Quantum Max Cut on a graph with 7 vertices and 9 edges

On 7 qubits, hᵢⱼ = (1 − SWAPᵢⱼ)/2 projects on a singlet. Bound the top eigenvalue λ of Σ hᵢⱼ over the 9 edges 1–2, 2–3, 2–4, 2–5, 3–4, 3–6, 4–5, 5–6, 6–7.

Bounds are rounded outwards (lower ones down, upper ones up). Percentages come from the printed bounds, and the share of λ that the matching achieves is rounded down.

Any state's score bounds λ from below. A maximum cut, {1,3,5,7} | {2,4,6}, misses 2–4, and scores 8/2 as a product state. Singlets on the matching 2–5, 3–4, 6–7 leave 1/4 on the other edges, and score 3 + 6/4 = 4.5.

From above, a star of d edges has Σh ≤ (d+1)/2, so the positive parts of 2⟨h⟩ − 1 form a fractional matching. Its dual, yᵢ + yⱼ ≥ 1 with y = 1 on {2,4,6} (0 elsewhere), gives λ ≤ (9 + 3)/2 = 6.

Squares of Hermitian operators are nonnegative, and expand by h² = h and {hᵢⱼ, hᵢₖ} = (hᵢⱼ + hᵢₖ − hⱼₖ)/2.
  (7 − 4h₁₂ − 3(h₂₃ + h₂₅) − h₂₄)² = 49 − 26h₁₂ − 21(h₂₃ + h₂₅) − 8h₂₄ − 6(h₁₃ + h₁₅) − 2h₁₄ − 1.5(h₃₄ + h₄₅) − 4.5h₃₅, weight 7
  (5 − 2h₂₄ − 3(h₃₄ + h₄₅))² = 25 − 10h₂₄ − 13.5(h₃₄ + h₄₅) − 3(h₂₃ + h₂₅) − 4.5h₃₅, weight 13
  (2 − (h₃₆ + h₅₆ + h₆₇))² = 4 − 2(h₃₆ + h₅₆ + h₆₇) − 0.5(h₃₅ + h₃₇ + h₅₇), weight 93
The weighted sum is ≥ 0, with constant 7×49 + 13×25 + 93×4 = 1040. Dropping non-edges, each coefficient of −h should reach 186:
  1–2: 7×26 = 182, short by 4
  2–3, 2–5: 7×21 + 13×3 = 186
  2–4: 7×8 + 13×10 = 186
  3–4, 4–5: 7×1.5 + 13×13.5 = 186
  3–6, 5–6: 93×2 = 186
  6–7: 93×2 = 186
Since h ≤ 1, λ ≤ (1040 + 4)/186 < 5.6130.

Diagonalization certifies 5.36218 ≤ λ ≤ 5.36219. Measured from the lower end, the stars are 12% off and these squares 4.7%. At level k of a hierarchy, a semidefinite program finds the best sum of squares of degree-k polynomials in Paulis or swaps:
  Pauli level 1 (16 moments): λ ≤ 7.5001, 40% off
  swap level 1 (81 moments): λ ≤ 5.3988, 0.68% off
  Pauli level 2 (81 moments): λ ≤ 5.3646, 0.045% off
  swap level 2 (141 moments, 0.7 s): λ ≤ 5.36219, <0.001% off

Uncertified ⟨h⟩ at swap level 1 (in brackets, the top eigenstate), for one edge of each symmetry class: 0.84 (0.85) on 1–2, 0.51 (0.50) on 2–3, 0.12 (0.11) on 2–4, 0.73 (0.73) on 3–4, 0.60 (0.60) on 3–6, 0.75 (0.75) on 6–7. The relaxation puts 4.013 on the 10 pairs within {3…7}, where a total spin ≥ 1/2 allows (5 − 1)(5 + 3)/8 = 4. That constraint alone gives 5.3973, closing 4% of the gap.

Total spin 7/2 scores 0. For each lower total spin S, the top eigenvalue, and its bound from swap level 1 with ⟨hS²⟩ = S(S+1)⟨h⟩ imposed:
  S = 5/2, irrep [6,1], dimension 7 − 1 = 6: 2.750; bound 2.750
  S = 3/2, irrep [5,2], dimension 21 − 7 = 14: 4.592; bound 4.615
  S = 1/2, irrep [4,3], dimension 35 − 21 = 14: 5.362; bound 5.398
Only S = 1/2 has a bound reaching λ.

By the printed squares alone, the matching achieves 4.5/5.6130 ≥ 80.1% of λ.